Ising model on the trillium lattice, with J₁, J₂, J₃, J₄, J₅ and J₆′

The infinite trillium lattice has sites (2,1,−1), (0,0,0), (−1,2,1), (1,−1,2), repeated with periods (4,0,0), (0,4,0) and (0,0,4), with metric R² = x² + y² + z². Each site has a spin σ = ±1, and H = Σ J σᵢσⱼ, counting each pair once, with couplings labelled by symmetry class.

class | R² | example | pairs per site
1 | 6 | (2,1,−1) to (0,0,0) | 3
2 | 14 | (0,0,0) to (3,2,1) | 6
3 | 16 | (0,0,0) to (4,0,0) | 3
4 | 22 | (0,0,0) to (−3,3,2) | 3
5 | 30 | (0,0,0) to (−5,2,1) | 6
6′ | 32 | (0,0,0) to (4,4,0) | 3

Bound the ground-state energy per site, E₀, for (J₁, J₂, J₃, J₄, J₅, J₆′) = (−3, 1, 1, −1, 1, 1), (6, −3, 4, 2, −1, 2), (8, 7, −8, 8, −4, −2), (−20, 8, −3, 11, 6, −1) and (10, −3, −4, −3, −2, 1).

With spatial averages C = ⟨σᵢσⱼ⟩, the energy per site is E = 3J₁C₁ + 6J₂C₂ + 3J₃C₃ + 3J₄C₄ + 6J₅C₅ + 3J₆′C₆′. An inequality that holds in every state of a small cluster can be averaged over all the cluster's symmetry images. That makes it a linear constraint on these moments in any configuration, periodic or not. Below, a, b, c, … are the values on a cluster's sites, in order, and brackets give the classes of their pairs. Each step adds a constraint that the last optimum violates, and minimizes E again. The steps were picked from a wider search, with the final certificate known.

For (−3, 1, 1, −1, 1, 1), E = −9C₁ + 6C₂ + 3C₃ − 3C₄ + 6C₅ + 3C₆′. Term by term, E ≥ −30 at the moments (C₁, C₂, C₃, C₄, C₅, C₆′) = (1, −1, −1, 1, −1, −1).
On the triangle a (2,1,−1), b (0,0,0), c (4,0,0) [ab, ac in class 1; bc in 3], ⟨(b+c−a)²⟩ = 3 − 4C₁ + 2C₃ ≥ 1, as the sum is odd, so L₁ = 1 − 2C₁ + C₃ ≥ 0. It was −2 at the last optimum; now linear programming gives E ≥ −24 at (1, −1, 1, 1, −1, −1).
On the triangle a (1,−1,−2), b (0,0,0), c (3,2,1) [ab in 1; bc in 2; ac in 4], (b+c−a)² ≥ 1 gives L₂ = 1 − C₁ + C₂ − C₄ ≥ 0. It was −2; now E ≥ −18 at (1, −1, 1, −1, −1, −1).
On (−4,0,0), (0,4,0), (1,−1,2) [ac, bc in 5; ab in 6′], (a+b+c)² ≥ 1 gives L₃ = 1 + 2C₅ + C₆′ ≥ 0. It was −2; now E ≥ −12 at (1, −1, 1, −1, −1, 1).
On (2,−3,−1), (0,0,0), (3,2,1) [ab, bc in 2; ac in 5], (a+b+c)² ≥ 1 gives L₄ = 1 + 2C₂ + C₅ ≥ 0. It was −2; now E ≥ −21/2 at (1, −1/2, 1, −1/2, 0, −1).
On (0,0,0), (4,4,0), (1,3,2) [ac, bc in 2; ab in 6′], (a+b+c)² ≥ 1 gives L₅ = 1 + 2C₂ + C₆′ ≥ 0. It was −1; now E ≥ −10 at (1, −1/3, 1, −1/3, −1/3, −1/3).
The certificate is E + 10 = 3L₁ + 3L₂ + (5/2)L₃ + L₄ + (1/2)L₅, in which no term is negative. From above, a search of periodic cells suggests σ = −1 only where y + z ≡ 0, 1, 7 mod 8 (8-site cell). Per cell 8 of 24, 32 of 48, 16 of 24, 8 of 24, 32 of 48 and 16 of 24 pairs are antiparallel, and the moments are (1/3, −1/3, −1/3, 1/3, −1/3, −1/3), so E₀ = −10.
Relative to the ordering energy (a uniformly random configuration’s energy minus this one’s), 10, the gap went 200%, 140%, 80%, 20%, 5.0%, 0, and dropping one constraint reopens it to 60% (L₁), 40% (L₂), 50% (L₃), 20% (L₄) or 5.0% (L₅). The simpler choice of σ = −1 only where x ≡ 0 mod 2 (4-site cell) has moments (−1/3, −1/3, 1, −1/3, −1/3, 1), so the certificate's nonzero terms are L₁ = 8/3, L₂ = 4/3, L₃ = 4/3 and L₅ = 4/3, and it lies 3·(8/3) + 3·(4/3) + (5/2)·(4/3) + (1/2)·(4/3) = 16 above the lower bound.

For (6, −3, 4, 2, −1, 2), E = 18C₁ − 18C₂ + 12C₃ + 6C₄ − 6C₅ + 6C₆′. With L₁ to L₅, E ≥ −66 at (−1, 1, −1, −1, 1, −1).
On (0,0,0), (3,2,1), (1,3,2) [bc in 1; ab, ac in 2], (b+c−a)² ≥ 1 gives L₆ = 1 + C₁ − 2C₂ ≥ 0. It was −2; now E ≥ −48 at (−1, 0, −1, −1, 1, −1).
On (−4,0,0), (0,0,0), (0,4,0) [ab, bc in 3; ac in 6′], (a+b+c)² ≥ 1 gives L₇ = 1 + 2C₃ + C₆′ ≥ 0. It was −2; now E ≥ −36 at (−1, 0, −1, −1, 1, 1).
On (2,1,−1), (0,0,0), (−1,−2,1) [ab, bc in 1; ac in 4], (a+b+c)² ≥ 1 gives L₈ = 1 + 2C₁ + C₄ ≥ 0. It was −2; now E ≥ −27 at (0, 1/2, −1, −1, 1, 1).
On (−2,1,−1), (0,0,0), (3,2,1) [ab in 1; bc in 2; ac in 5], (a+b−c)² ≥ 1 gives L₉ = 1 + C₁ − C₂ − C₅ ≥ 0. It was −1/2; now E ≥ −24 at (0, 1/2, −1, −1, 1/2, 1).
On (1,−1,−2), (4,0,0), (−1,2,1) [ab in 2; ac in 4; bc in 5], (a−b+c)² ≥ 1 gives L₁₀ = 1 − C₂ + C₄ − C₅ ≥ 0. It was −1; now E ≥ −22 at (−1/3, 1/3, −1, −1/3, 1/3, 1).
The certificate is E + 22 = 6L₆ + 6L₇ + 4L₈ + 4L₉ + 2L₁₀. Take σ = −1 only where 2x + y + z ≡ 0, 5, 7 mod 8 (8-site cell). Per cell 16 of 24, 16 of 48, 16 of 24, 16 of 24, 16 of 48 and 16 of 24 pairs are antiparallel, and the moments are (−1/3, 1/3, −1/3, −1/3, 1/3, −1/3), so E₀ = −22.
Relative to the ordering energy, 22, the gap went 200%, 118%, 64%, 23%, 9.1%, 0, and dropping one constraint reopens it to 36% (L₆), 55% (L₇), 36% (L₈), 15% (L₉) or 9.1% (L₁₀). The simpler choice of σ = −1 only where x ≡ 0 mod 2 (4-site cell) has moments (−1/3, −1/3, 1, −1/3, −1/3, 1), so the certificate's nonzero terms are L₆ = 4/3, L₇ = 4, L₉ = 4/3 and L₁₀ = 4/3, and it lies 6·(4/3) + 6·4 + 4·(4/3) + 2·(4/3) = 40 above the lower bound.

For (8, 7, −8, 8, −4, −2), E = 24C₁ + 42C₂ − 24C₃ + 24C₄ − 24C₅ − 6C₆′. With L₁ to L₁₀, E ≥ −120 at (0, −1, 1, −1, 1, 1).
On (0,0,0), (4,0,0), (−1,−2,1) [ac in 1; ab in 3; bc in 5], (a−b+c)² ≥ 1 gives L₁₁ = 1 + C₁ − C₃ − C₅ ≥ 0. It was −1; now E ≥ −96 at (0, −1, 0, −1, 1, 1).
On (1,3,−2), (0,0,0), (3,2,1) [all pairs in class 2], (a+b+c)² ≥ 1 gives L₁₂ = 1 + 3C₂ ≥ 0. It was −2; now E ≥ −68 at (0, −1/3, 1, −1, 0, 1).
On the sites of L₂, (a+b+c)² ≥ 1 gives L₁₃ = 1 + C₁ + C₂ + C₄ ≥ 0. It was −1/3, but (1/3, −1/3, 1, −1, 1/3, 1) still reaches −68.
On (4,0,0), (−1,−2,1), (1,3,2) [ac in 4; ab, bc in 5], (a−b+c)² ≥ 1 gives L₁₄ = 1 + C₄ − 2C₅ ≥ 0. It was −2/3; now E ≥ −188/3 at (1/9, −1/3, 1, −7/9, 1/9, 1).
On (0,0,0), (4,0,0), (3,2,1) [bc in 1; ac in 2; ab in 3], (a−b+c)² ≥ 1 gives L₁₅ = 1 − C₁ + C₂ − C₃ ≥ 0. It was −4/9; now E ≥ −292/5 at (−1/15, −1/3, 11/15, −3/5, 1/5, 1).
On (0,0,0), (4,4,0), (−1,2,1) [ac in 1; bc in 5; ab in 6′], (a−b+c)² ≥ 1 gives L₁₆ = 1 + C₁ − C₅ − C₆′ ≥ 0. It was −4/15; now E ≥ −284/5 at (−1/15, −1/3, 11/15, −3/5, 1/5, 11/15).
On the tetrahedron a (0,4,0), b (−4,0,0), c (−1,−2,1), d (2,1,3) [bc in 2; cd, da in 4; ab in 6′], one of a = b, b ≠ c, c ≠ d, d ≠ a must fail. Their failure rates obey (1 − C₆′)/2 + (1 + C₂)/2 + 2(1 + C₄)/2 ≥ 1, or L₁₇ = 2 + C₂ + 2C₄ − C₆′ ≥ 0. It was −4/15; now E ≥ −276/5 at (−1/15, −1/3, 11/15, −3/5, 1/5, 7/15).
The certificate is E + 276/5 = (96/5)L₁₁ + (36/5)L₁₂ + (48/5)L₁₃ + (12/5)L₁₄ + (24/5)L₁₅ + 6L₁₇. Take σ = −1 only where z ≡ 0, 1 mod 5 (20-site cell). Per cell 32 of 60, 80 of 120, 8 of 60, 48 of 60, 48 of 120 and 16 of 60 pairs are antiparallel, which matches the optimum, so E₀ = −276/5.
Relative to the ordering energy, 276/5, the gap went 117%, 74%, 23%, 23%, 14%, 5.8%, 2.9%, 0, and dropping one constraint reopens it to 16% (L₁₁), 8.7% (L₁₂), 3.9% (L₁₃), 3.9% (L₁₄), 3.9% (L₁₅) or 2.9% (L₁₇). For general couplings the multipliers are (6J₁ − 6J₃ − 6J₄ − 6J₅ − 12J₆′)/5 on L₁₁, (J₁ + 10J₂ + 4J₃ − 6J₄ − 6J₅ − 7J₆′)/5 on L₁₂, (3J₁ − 3J₃ + 12J₄ + 12J₅ + 24J₆′)/5 on L₁₃, (3J₃ + 3J₄ + 6J₆′ − 3J₁ − 12J₅)/5 on L₁₄, (6J₄ + 6J₅ + 12J₆′ − 6J₁ − 9J₃)/5 on L₁₅ and −3J₆′ on L₁₇. Varying J₅ alone, the proof holds for −8 ≤ J₅ ≤ −3. Above −3 the structure is beaten by σ = −1 only where x ≡ 0 mod 2 (4-site cell), with moments (−1/3, −1/3, 1, −1/3, −1/3, 1).

For (−20, 8, −3, 11, 6, −1), E = −60C₁ + 48C₂ − 9C₃ + 33C₄ + 36C₅ − 3C₆′. With L₁ to L₁₇, E ≥ −197/2 at (2/3, 0, 1/3, −1/2, −1, 1).
On the sites of L₈, (a−b+c)² ≥ 1 gives L₁₈ = 1 − 2C₁ + C₄ ≥ 0. It was −5/6; now E ≥ −309/4 at (1/4, 0, 3/4, −1/2, −1, 1).
On a (2,1,−1), b (0,0,0), c (4,0,0), d (−1,−2,1), e (1,3,2) [ab, ac, bd in 1; ae, be in 2; bc in 3; ad, ce in 4; cd, de in 5], ⟨(a−b+c+d+e)²⟩ = 5 − 2C₁ − 2C₃ + 4C₄ + 4C₅ ≥ 1, so L₁₉ = 2 − C₁ − C₃ + 2C₄ + 2C₅ ≥ 0. It was −2; now E ≥ −753/11 at (7/11, −1/11, 3/11, 3/11, −9/11, 1).
On a (1,−1,−2), b (0,0,0), c (4,0,0), d (−1,−2,1), e (−1,2,1), f (2,1,3) [ab, bd, be in 1; ac, ad, bf, cf, ef in 2; bc, de in 3; ae, df in 4; af, cd, ce in 5], ⟨(2a−b+c+d+e+f)²⟩ = 9 − 8C₁ + 10C₂ + 6C₄ + 8C₅ ≥ 1, so L₂₀ = 4 − 4C₁ + 5C₂ + 3C₄ + 4C₅ ≥ 0. It was −16/11; now E ≥ −287/5 at (11/15, 1/5, 7/15, 7/15, −13/15, 1).
On a (2,1,−1), b (0,0,0), c (4,0,0), d (3,−2,1), e (−1,2,1), f (1,−1,2), g (2,1,3) [ab, ac, be, bf, cd, df, fg in 1; ad, ae, af, bd, bg, cf, cg, dg, ef, eg in 2; ag, bc in 3; ce in 5; de in 6′], ⟨(a−b+c−d+e+f−g)²⟩ = 7 − 10C₁ + 8C₂ − 4C₃ + 2C₅ − 2C₆′ ≥ 1, so L₂₁ = 3 − 5C₁ + 4C₂ − 2C₃ + C₅ − C₆′ ≥ 0. It was −8/3; now E ≥ −149/3 at (1/9, −1/3, 5/9, −7/9, 1/9, 1/9).
The certificate is E + 149/3 = (1/12)L₁₄ + (7/12)L₁₅ + (41/6)L₁₈ + (29/12)L₁₉ + (85/12)L₂₀ + 3L₂₁. Take σ = −1 only where z ≡ 0, 1, 2 mod 6 (12-site cell). Per cell 16 of 36, 48 of 72, 8 of 36, 32 of 36, 32 of 72 and 16 of 36 pairs are antiparallel, which matches the optimum, so E₀ = −149/3.
Relative to the ordering energy, 149/3, the gap went 98%, 56%, 38%, 16%, 0, and dropping one constraint reopens it to 0.14% (L₁₅), 14% (L₁₈), 11% (L₁₉), 25% (L₂₀) or 16% (L₂₁). Dropping just L₁₄ costs nothing. As C₃ = 5/9 − (1/36)L₁₄ − (25/36)L₁₅ + (2/9)L₁₈ − (11/36)L₁₉ + (5/36)L₂₀, any configuration within ε of E₀ has 5/9 − (25/21)ε ≤ C₃ ≤ 5/9 + (4/123)ε.

For (10, −3, −4, −3, −2, 1), E = 30C₁ − 18C₂ − 12C₃ − 9C₄ − 12C₅ + 3C₆′. With L₁ to L₂₁, E ≥ −42 at (−1, 0, 0, 1, 0, −1).
On (−2,1,−1), (0,0,0), (−1,2,1) [all pairs in class 1], (a+b+c)² ≥ 1 gives L₂₂ = 1 + 3C₁ ≥ 0. It was −2; now E ≥ −36 at (−1/3, 1/3, 2/3, 1, 0, −1).
On a (2,1,−1), b (0,0,0), c (4,0,0), d (−1,−2,1), e (1,−1,2) [ab, ac, bd, be, de in 1; ae, ce in 2; bc in 3; ad in 4; cd in 5], ⟨(b+d+e−a−c)²⟩ = 5 + 6C₁ − 4C₂ − 2C₃ − 2C₄ − 2C₅ ≥ 1, so L₂₃ = 2 + 3C₁ − 2C₂ − C₃ − C₄ − C₅ ≥ 0. It was −4/3; now E ≥ −24 at (−1/3, 1/3, 2/3, −1/3, 0, −1).
On a (1,−1,−2), b (−4,0,0), c (0,0,0), d (0,4,0), e (1,−1,2) [ac, ce in 1; ae, bc, cd in 3; ab, ad, be, de in 5; bd in 6′], ⟨(a−b+c−d+e)²⟩ = 5 + 4C₁ − 2C₃ − 8C₅ + 2C₆′ ≥ 1, so L₂₄ = 2 + 2C₁ − C₃ − 4C₅ + C₆′ ≥ 0. It was −1/3, but (0, 1/2, 1, 0, 0, −1) still reaches −24.
On a (2,1,−1), b (0,0,0), c (4,0,0), d (3,−2,1), e (−1,2,1), f (3,2,1), g (1,−1,2) [ab, ac, af, be, bg, cd, cf, dg in 1; ad, ae, ag, bd, bf, cg, eg, fg in 2; bc, df, ef in 3; ce in 5; de in 6′], ⟨(b+d+e+g−a−c−f)²⟩ = 7 + 8C₁ − 8C₂ − 6C₃ − 2C₅ + 2C₆′ ≥ 1, so L₂₅ = 3 + 4C₁ − 4C₂ − 3C₃ − C₅ + C₆′ ≥ 0. It was −3; now E ≥ −390/17 at (−3/17, 0, 7/17, 1, 1/17, −1).
On (−4,0,0), (0,4,0), (0,0,4) [bc in a further class 6, with R² = 32; ab, ac in 6′], (a+b+c)² ≥ 1 gives 1 + 2C₆′ + C₆ ≥ 0. On a (2,1,−1), b (4,0,0), c (0,4,0), d (−1,2,1), e (1,3,2) [ab, cd, ce, de in 1; ac, ad, ae in 2; be in 4; bd in 5; bc in 6], ⟨(c+d+e−a−b)²⟩ = 5 + 8C₁ − 6C₂ − 2C₄ − 2C₅ − 2C₆ ≥ 1, so 2 + 4C₁ − 3C₂ − C₄ − C₅ − C₆ ≥ 0. Adding these two cancels C₆ and leaves L₂₆ = 3 + 4C₁ − 3C₂ − C₄ − C₅ + 2C₆′ ≥ 0. It was −13/17, but (−3/17, −13/119, 75/119, 1, 1/17, −93/119) still reaches −390/17.
On a (1,3,−2), b (0,0,0), c (4,0,0), d (0,4,0), e (−1,2,1), f (3,2,1), g (1,−1,2), k (2,1,3), add these lines, whose means follow the arrows:
  ad + be + bg + cf + de + fk + gk → 7C₁
  ab + ae − (af + bf + cg + df + ek) → −3C₂
  −ef − 2bc → −3C₃
  −ac − 2dk → −3C₄
  −(ak + ce + dg) → −3C₅
Over 2⁸ states the least sum is −5, so L₂₇ = 5 + 7C₁ − 3C₂ − 3C₃ − 3C₄ − 3C₅ ≥ 0. It was −116/119; now E ≥ −534/25 at (−1/3, 1/9, 49/225, 17/45, 41/225, −29/75).
The certificate is E + 534/25 = (3/25)L₂₂ + (81/25)L₂₃ + (12/25)L₂₄ + (27/25)L₂₅ + (18/25)L₂₆ + (42/25)L₂₇. Take σ = +1 only at (1,3,−2), (2,5,−1), (0,0,0), (3,2,1), (2,5,3), (0,0,4), with periods (4,0,0), (0,8,0), (0,0,8) (16-site cell). Per cell 32 of 48, 44 of 96, 16 of 48, 16 of 48, 44 of 96 and 28 of 48 pairs are antiparallel, and the moments are (−1/3, 1/12, 1/3, 1/3, 1/12, −1/6), so −534/25 ≤ E₀ ≤ −20. The gap, (81/25)·(1/12) + (12/25)·(1/2) + (27/25)·(1/12) + (18/25)·(2/3) + (42/25)·(1/6) = 34/25, comes from L₂₃ = 1/12, L₂₄ = 1/2, L₂₅ = 1/12, L₂₆ = 2/3 and L₂₇ = 1/6. The search did not close it.
Relative to the ordering energy, 20, the gap went 110%, 80%, 20%, 20%, 15%, 15%, 6.8%, and dropping one constraint widens it to 7.2% (L₂₂), 10% (L₂₃), 10% (L₂₄), 18% (L₂₅), 12% (L₂₆) or 15% (L₂₇). The simpler choice of σ = +1 only where z ≡ 0 mod 3 (12-site cell) has moments (−1/3, 1/9, 5/9, 5/9, −1/3, 1/9), so the certificate's nonzero terms are L₂₄ = 20/9 and L₂₆ = 4/3, and it lies (12/25)·(20/9) + (18/25)·(4/3) = 152/75 above the lower bound.

The searches whose results were kept took 0.5 s, with candidate clusters and inequalities already listed.